A lower bound worked in full for HOAl, (4e, 4o)

The model geometry is linear, with these bond lengths in Å: Al–O 1.68; O–H 0.95. H is the Coulomb Hamiltonian of 4 electrons in the 4 natural orbitals of a ¹A₁ CASSCF/cc-pVDZ solution, with 9 inner orbitals (7 a₁, 1 b₁, 1 b₂) kept full.

Orbitals (C2v labels; outer means beyond the valence shells):
1 (b₁), 2 (b₂): O 2pπ
3 (b₁), 4 (b₂): partly outer O pπ

With E_pq = Σ_σ a†_pσ a_qσ, and leaving out the constant energy of the nuclei and inner orbitals, H = Σ h_pq E_pq + ½ Σ (pq|rs)(E_pq E_rs − δ_qr E_ps). The integrals below, rounded to whole millihartrees (mEh), define this finite model, whose lower bounds say nothing about the continuum. Those not related to them by permutation symmetry are zero.
h₁₁ = −2394, h₂₂ = −2394, h₃₃ = −1275, h₄₄ = −1275, h₁₃ = 561, h₂₄ = 561
(11|11) = 687, (22|22) = 687, (33|33) = 546, (44|44) = 546, (11|22) = 622, (11|33) = 592, (11|44) = 545, (22|33) = 545, (22|44) = 592, (33|44) = 500
(12|12) = 33, (13|13) = 160, (14|14) = 16, (23|23) = 16, (24|24) = 160, (34|34) = 23
(11|13) = −204, (11|24) = −182, (12|14) = −11, (12|23) = −11, (12|34) = 24, (13|22) = −182, (13|24) = 128, (13|33) = −171, (13|44) = −155, (14|23) = 16, (14|34) = −8, (22|24) = −204, (23|34) = −8, (24|33) = −155, (24|44) = −171

Enclose its lowest singlet energy E by a trial state and a certificate short enough to check.

Energy bounds are rounded outwards (lower ones down, upper ones up), and floors on eigenvalues and the certificate's constant are rounded down. Gaps come from the printed energies.

The determinant Φ with occupations |2200⟩ has E₀ = 2h₁₁ + 2h₂₂ + (11|11) + (22|22) + 4(11|22) − 2(12|12) = −5780. These orthogonal functions have its spin:
E₃₁E₄₂Φ, with squared norm 4 and coupling to Φ 4(13|24) − 2(14|23) = 480
E₃₁²Φ/2, with coupling to Φ (13|13) = 160, lies −2h₁₁ + 2h₃₃ − (11|11) + (33|33) − 4(11|22) + 4(22|33) + 2(12|12) − 2(23|23) = 1823 above it
E₄₂²Φ/2, with coupling to Φ (24|24) = 160
On Φ and these, H − E₀ has the lower triangle [0; 480, 8456; 160, 464, 1823; 160, 464, 0, 1823]. The coefficients 1, −0.05, −0.07, −0.07 give E ≤ −5780 − 47.2986/1.0198 ≤ −5826.38. Full CI, which is numerically exact, gives E ≤ −5828.053, so the correlation energy E₀ − E is 48.053 mEh.

On 4 electrons, H is a sum over pairs of K = (h + h′)/3 + v, where h and h′ act on the pair's two electrons and v is their repulsion. A singlet has on average 3 singlet and 3 triplet pairs. Each costs at least K's lowest eigenvalue for its spin (the D condition). The normalized pair 11 has 2×(−2394)/3 + 687 = −909.0, and 12 has (−2394 − 2394)/3 + 622 ± 33. Here are K's blocks, as rounded lower triangles, each with a floor on its eigenvalues that was proved by exact elimination.
Singlet 11, 13, 22, 24, 33, 44: [−909.0; −24.0, −471.0; 33.0, −15.6, −909.0; −15.6, 40.0, −24.0, −471.0; 160.0, 22.6, 16.0, −11.3, −304.0; 16.0, −11.3, 160.0, 22.6, 23.0, −304.0] ≥ −974.6
Singlet 12, 14, 23, 34: [−941.0; −6.0, −662.0; −6.0, 152.0, −662.0; 144.0, 24.0, 24.0, −327.0] ≥ −973.7
Triplet 12, 14, 23, 34: [−1007.0; 16.0, −694.0; −16.0, −104.0, −694.0; 112.0, 40.0, −40.0, −373.0] ≥ −1026.6
Triplet 13, 24: [−791.0; 8.0, −791.0] ≥ −799.0
So E ≥ −3×974.6 − 3×1026.6 = −6003.6, a gap of 365% of the correlation energy.

Holes give the Q condition. The full shell has the Fock elements F₁₁ = −2394 + 687 + 2×622 − 33 + 2×592 − 160 + 2×545 − 16 = 1602, F₂₂ = −2394 + 687 + 2×622 − 33 + 2×545 − 16 + 2×592 − 160 = 1602, F₃₃ = −1275 + 546 + 2×592 − 160 + 2×545 − 16 + 2×500 − 23 = 2346, F₄₄ = −1275 + 546 + 2×545 − 16 + 2×592 − 160 + 2×500 − 23 = 2346, F₁₃ = −469 and F₂₄ = −469, and the energy tr(h + F) = 558. Its 4 holes have −F for h and the same repulsion, and form 3 singlet and 3 triplet pairs.
Singlet 11, 13, 22, 24, 33, 44: [−381.0; −67.4, −564.0; 33.0, −15.6, −381.0; −15.6, 40.0, −67.4, −564.0; 160.0, −20.7, 16.0, −11.3, −1018.0; 16.0, −11.3, 160.0, −20.7, 23.0, −1018.0] ≥ −1072.5
Singlet 12, 14, 23, 34: [−413.0; −36.7, −755.0; −36.7, 152.0, −755.0; 144.0, −6.7, −6.7, −1041.0] ≥ −1072.5
Triplet 12, 14, 23, 34: [−479.0; −14.7, −787.0; 14.7, −104.0, −787.0; 112.0, 9.3, −9.3, −1087.0] ≥ −1107.7
Triplet 13, 24: [−884.0; 8.0, −884.0] ≥ −892.0
So E ≥ 558 − 3×1072.5 − 3×1107.7 = −5982.6, a gap of 322%.

Subtracting squares first does better. Let γ_pq = ⟨E_pq⟩ and Γ_pq,rs = Σ_στ ⟨a†_pσ a†_qτ a_sτ a_rσ⟩ = Γ_qp,sr = Γ_rs,pq in a real state, so that ⟨H⟩ = Σ h_pq γ_pq + ½ Σ (pr|qs) Γ_pq,rs. ‖B‖² is ⟨B†B⟩ summed over any spin components, P†_pq = a†_p↑a†_q↓ + a†_q↑a†_p↓ (one term if p = q), and σ_pq = a†_p σ a_q with Pauli's matrices.
s₁ = ‖E₂₄ + 0.97E₁₃ + 0.18E₃₁ + 0.17E₄₂‖² = 0.0324γ₁₁ + 0.0289γ₂₂ + 0.9409γ₃₃ + γ₄₄ + 0.9733Γ₁₃,₃₁ + 1.0289Γ₂₄,₄₂ + 0.3492Γ₁₁,₃₃ + 0.6898Γ₁₂,₃₄ + 2.0012Γ₁₄,₃₂ + 0.34Γ₂₂,₄₄
s₂ = ‖P†₁₁ + 0.68P†₂₂ + 0.11P†₃₃ + 0.08P†₄₄‖² = 1.4809 − γ₁₁ − 0.4624γ₂₂ − 0.0121γ₃₃ − 0.0064γ₄₄ + 0.5Γ₁₁,₁₁ + 0.2312Γ₂₂,₂₂ + 0.00605Γ₃₃,₃₃ + 0.0032Γ₄₄,₄₄ + 0.68Γ₁₁,₂₂ + 0.11Γ₁₁,₃₃ + 0.08Γ₁₁,₄₄ + 0.0748Γ₂₂,₃₃ + 0.0544Γ₂₂,₄₄ + 0.0088Γ₃₃,₄₄
s₃ = ‖E₂₃ − 0.68E₄₃ + 0.53E₁₄ − 0.43E₂₁‖² = 0.1849γ₁₁ + 1.4624γ₃₃ + 0.2809γ₄₄ − 0.86γ₁₃ + 0.1849Γ₁₂,₂₁ + 0.2809Γ₁₄,₄₁ + Γ₂₃,₃₂ + 0.4624Γ₃₄,₄₃ − 0.4558Γ₁₁,₂₄ − 0.86Γ₁₂,₂₃ + 1.06Γ₁₃,₄₂ − 0.7208Γ₁₃,₄₄ + 0.5848Γ₁₄,₂₃ − 1.36Γ₂₃,₃₄
s₄ = ‖P†₁₄ − 0.67P†₂₃ − 0.47P†₁₂ − 0.03P†₃₄‖² = 3.3414 − 1.2209γ₁₁ − 0.6698γ₂₂ − 0.4498γ₃₃ − 1.0009γ₄₄ − 0.5698γ₁₃ + 0.8998γ₂₄ + 0.2209Γ₁₂,₁₂ + 0.2209Γ₁₂,₂₁ + Γ₁₄,₁₄ + Γ₁₄,₄₁ + 0.4489Γ₂₃,₂₃ + 0.4489Γ₂₃,₃₂ + 0.0009Γ₃₄,₃₄ + 0.0009Γ₃₄,₄₃ − 0.94Γ₁₂,₁₄ + 0.6298Γ₁₂,₂₃ + 0.6298Γ₁₂,₃₂ + 0.0282Γ₁₂,₃₄ − 0.94Γ₁₂,₄₁ + 0.0282Γ₁₂,₄₃ − 1.34Γ₁₄,₂₃ − 1.34Γ₁₄,₃₂ − 0.06Γ₁₄,₃₄ − 0.06Γ₁₄,₄₃ + 0.0402Γ₂₃,₃₄ + 0.0402Γ₂₃,₄₃
s₅ = ‖P†₂₂ − 0.68P†₁₁ + 0.07P†₄₄ − 0.04P†₃₃‖² = 1.4689 − 0.4624γ₁₁ − γ₂₂ − 0.0016γ₃₃ − 0.0049γ₄₄ + 0.2312Γ₁₁,₁₁ + 0.5Γ₂₂,₂₂ + 0.0008Γ₃₃,₃₃ + 0.00245Γ₄₄,₄₄ − 0.68Γ₁₁,₂₂ + 0.0272Γ₁₁,₃₃ − 0.0476Γ₁₁,₄₄ − 0.04Γ₂₂,₃₃ + 0.07Γ₂₂,₄₄ − 0.0028Γ₃₃,₄₄
s₆ = ‖P†₁₂ + 0.43P†₁₄ + 0.1P†₃₄ − 0.07P†₂₃‖² = 2.3996 − 1.1849γ₁₁ − 1.0049γ₂₂ − 0.0149γ₃₃ − 0.1949γ₄₄ + 0.054γ₁₃ − 0.846γ₂₄ + Γ₁₂,₁₂ + Γ₁₂,₂₁ + 0.1849Γ₁₄,₁₄ + 0.1849Γ₁₄,₄₁ + 0.0049Γ₂₃,₂₃ + 0.0049Γ₂₃,₃₂ + 0.01Γ₃₄,₃₄ + 0.01Γ₃₄,₄₃ + 0.86Γ₁₂,₁₄ − 0.14Γ₁₂,₂₃ − 0.14Γ₁₂,₃₂ + 0.2Γ₁₂,₃₄ + 0.86Γ₁₂,₄₁ + 0.2Γ₁₂,₄₃ − 0.0602Γ₁₄,₂₃ − 0.0602Γ₁₄,₃₂ + 0.086Γ₁₄,₃₄ + 0.086Γ₁₄,₄₃ − 0.014Γ₂₃,₃₄ − 0.014Γ₂₃,₄₃
s₇ = ‖σ₂₂ + 0.85σ₂₄‖² = 3γ₂₂ + 2.1675γ₄₄ + 5.1γ₂₄ − 3Γ₂₂,₂₂ − 1.445Γ₂₄,₂₄ − 0.7225Γ₂₄,₄₂ − 5.1Γ₂₂,₂₄
s₈ = ‖E₁₂ + 0.84E₃₄ − 0.3E₂₃‖² = γ₂₂ + 0.09γ₃₃ + 0.7056γ₄₄ + Γ₁₂,₂₁ + 0.09Γ₂₃,₃₂ + 0.7056Γ₃₄,₄₃ − 0.6Γ₁₃,₂₂ + 1.68Γ₁₄,₂₃ − 0.504Γ₂₄,₃₃
s₉ = ‖E₁₃ − 0.97E₂₄ + 0.01E₄₂‖² = 0.0001γ₂₂ + γ₃₃ + 0.9409γ₄₄ + Γ₁₃,₃₁ + 0.941Γ₂₄,₄₂ + 0.02Γ₁₂,₃₄ − 1.94Γ₁₄,₃₂ − 0.0194Γ₂₂,₄₄
s₁₀ = ‖E₁₄ + 0.35E₄₃ + 0.26E₂₁ − 0.18E₂₃‖² = 0.0676γ₁₁ + 0.1549γ₃₃ + γ₄₄ − 0.0936γ₁₃ + 0.0676Γ₁₂,₂₁ + Γ₁₄,₄₁ + 0.0324Γ₂₃,₃₂ + 0.1225Γ₃₄,₄₃ + 0.52Γ₁₁,₂₄ − 0.0936Γ₁₂,₂₃ − 0.36Γ₁₃,₄₂ + 0.7Γ₁₃,₄₄ + 0.182Γ₁₄,₂₃ − 0.126Γ₂₃,₃₄

In ⟨H⟩ − 310.6s₁ − 227s₂ − 82s₃ − 86s₄ − 180s₅ − 66s₆ − 12.2s₇ − 42.3s₈ − 114.7s₉ − 28s₁₀, these coefficients change:
constant: −1.4809×227 − 3.3414×86 − 1.4689×180 − 2.3996×66 ≥ −1046.31
γ₁₁: −2394 − 0.0324×310.6 + 227 − 0.1849×82 + 1.2209×86 + 0.4624×180 + 1.1849×66 − 0.0676×28 ≈ −1927.69
γ₂₂: −2394 − 0.0289×310.6 + 0.4624×227 + 0.6698×86 + 180 + 1.0049×66 − 3×12.2 − 42.3 − 0.0001×114.7 ≈ −2073
γ₃₃: −1275 − 0.9409×310.6 + 0.0121×227 − 1.4624×82 + 0.4498×86 + 0.0016×180 + 0.0149×66 − 0.09×42.3 − 114.7 − 0.1549×28 ≈ −1767.3
γ₄₄: −1275 − 310.6 + 0.0064×227 − 0.2809×82 + 1.0009×86 + 0.0049×180 + 0.1949×66 − 2.1675×12.2 − 0.7056×42.3 − 0.9409×114.7 − 28 ≈ −1699.57
γ₁₃: 1122 + 0.86×82 + 0.5698×86 − 0.054×66 + 0.0936×28 ≈ 1240.58
γ₂₄: 1122 − 0.8998×86 + 0.846×66 − 5.1×12.2 ≈ 1038.23
Γ₁₁,₁₁: 343.5 − 0.5×227 − 0.2312×180 ≈ 188.38
Γ₁₂,₁₂: 622 − 0.2209×86 − 66 ≈ 537
Γ₁₂,₂₁: 33 − 0.1849×82 − 0.2209×86 − 66 − 42.3 − 0.0676×28 ≈ −111.35
Γ₁₃,₃₁: 160 − 0.9733×310.6 − 114.7 ≈ −257.01
Γ₁₄,₁₄: 545 − 86 − 0.1849×66 ≈ 446.8
Γ₁₄,₄₁: 16 − 0.2809×82 − 86 − 0.1849×66 − 28 ≈ −133.24
Γ₂₂,₂₂: 343.5 − 0.2312×227 − 0.5×180 + 3×12.2 ≈ 237.62
Γ₂₃,₂₃: 545 − 0.4489×86 − 0.0049×66 ≈ 506.07
Γ₂₃,₃₂: 16 − 82 − 0.4489×86 − 0.0049×66 − 0.09×42.3 − 0.0324×28 ≈ −109.64
Γ₂₄,₂₄: 592 + 1.445×12.2 ≈ 609.63
Γ₂₄,₄₂: 160 − 1.0289×310.6 + 0.7225×12.2 − 0.941×114.7 ≈ −258.69
Γ₃₃,₃₃: 273 − 0.00605×227 − 0.0008×180 ≈ 271.48
Γ₃₄,₃₄: 500 − 0.0009×86 − 0.01×66 ≈ 499.26
Γ₃₄,₄₃: 23 − 0.4624×82 − 0.0009×86 − 0.01×66 − 0.7056×42.3 − 0.1225×28 ≈ −48.93
Γ₄₄,₄₄: 273 − 0.0032×227 − 0.00245×180 ≈ 271.83
Γ₁₁,₂₂: 33 − 0.68×227 + 0.68×180 = 1.04
Γ₁₁,₂₄: −22 + 0.4558×82 − 0.52×28 ≈ 0.82
Γ₁₁,₃₃: 160 − 0.3492×310.6 − 0.11×227 − 0.0272×180 ≈ 21.67
Γ₁₁,₄₄: 16 − 0.08×227 + 0.0476×180 ≈ 6.41
Γ₁₂,₁₄: −364 + 0.94×86 − 0.86×66 = −339.92
Γ₁₂,₂₃: −22 + 0.86×82 − 0.6298×86 + 0.14×66 + 0.0936×28 ≈ 6.22
Γ₁₂,₃₂: −364 − 0.6298×86 + 0.14×66 ≈ −408.92
Γ₁₂,₃₄: 256 − 0.6898×310.6 − 0.0282×86 − 0.2×66 − 0.02×114.7 ≈ 23.83
Γ₁₂,₄₁: −22 + 0.94×86 − 0.86×66 = 2.08
Γ₁₂,₄₃: 32 − 0.0282×86 − 0.2×66 ≈ 16.37
Γ₁₃,₂₂: −22 + 0.6×42.3 = 3.38
Γ₁₃,₄₂: 32 − 1.06×82 + 0.36×28 = −44.84
Γ₁₃,₄₄: −16 + 0.7208×82 − 0.7×28 ≈ 23.51
Γ₁₄,₂₃: 48 − 0.5848×82 + 1.34×86 + 0.0602×66 − 1.68×42.3 − 0.182×28 ≈ 43.1
Γ₁₄,₃₂: 256 − 2.0012×310.6 + 1.34×86 + 0.0602×66 + 1.94×114.7 ≈ −23.84
Γ₁₄,₃₄: −310 + 0.06×86 − 0.086×66 ≈ −310.52
Γ₁₄,₄₃: −16 + 0.06×86 − 0.086×66 ≈ −16.52
Γ₂₂,₂₄: −408 + 5.1×12.2 = −345.78
Γ₂₂,₃₃: 16 − 0.0748×227 + 0.04×180 ≈ 6.22
Γ₂₂,₄₄: 160 − 0.34×310.6 − 0.0544×227 − 0.07×180 + 0.0194×114.7 ≈ 31.67
Γ₂₃,₃₄: −16 + 1.36×82 − 0.0402×86 + 0.014×66 + 0.126×28 ≈ 96.51
Γ₂₃,₄₃: −310 − 0.0402×86 + 0.014×66 ≈ −312.53
Γ₂₄,₃₃: −16 + 0.504×42.3 ≈ 5.32
Γ₃₃,₄₄: 23 − 0.0088×227 + 0.0028×180 ≈ 21.51
Sharing each, unrounded, among its equal moments gives new integrals, and a new K.
Singlet 11, 13, 22, 24, 33, 44: [−908.36; 3.91, −896.67; 1.04, 2.39, −906.76; 0.58, 1.58, 0.21, −906.59; 21.67, 50.58, 6.22, 3.76, −635.24; 6.41, 16.62, 31.67, 2.88, 21.51, −589.38] ≥ −910.23
Singlet 12, 14, 23, 34: [−907.91; 4.12, −895.53; 5.41, 9.63, −883.67; 20.10, 43.25, 65.03, −705.29] ≥ −910.26
Triplet 12, 14, 23, 34: [−685.21; 2.04, −629.05; 0.81, 33.47, −664.39; 3.73, 59.76, 31.49, −607.43] ≥ −685.46
Triplet 13, 24: [−382.66; 46.42, −389.20] ≥ −432.47
So E ≥ −1046.31 − 3×910.26 − 3×685.46 = −5833.47, a gap of 11%, and with the short trial state −5833.47 ≤ E ≤ −5826.38.

What each square buys, with the weights optimized afresh each time:
square | E ≥ with those up to it | E ≥ with all but it
s₁ | −5920.6 | −5953.4
s₂ | −5880.4 | −5915.7
s₃ | −5868.9 | −5862.2
s₄ | −5866.4 | −5847.4
s₅ | −5860.5 | −5866.4
s₆ | −5857.7 | −5843.2
s₇ | −5844.8 | −5855.9
s₈ | −5839.1 | −5841.3
s₉ | −5835.7 | −5838.9
s₁₀ | −5833.0 | −5835.7

A semidefinite program over all squares of aa, a†a† and a†a (DQG) certifies −5828.677 (a gap of 1.3%, in 0.02 s). Adding T1 and T2′, the sums of two squares of cubic operators whose three-electron terms cancel, gives −5828.190 (a gap of 0.29%, in 0.04 s).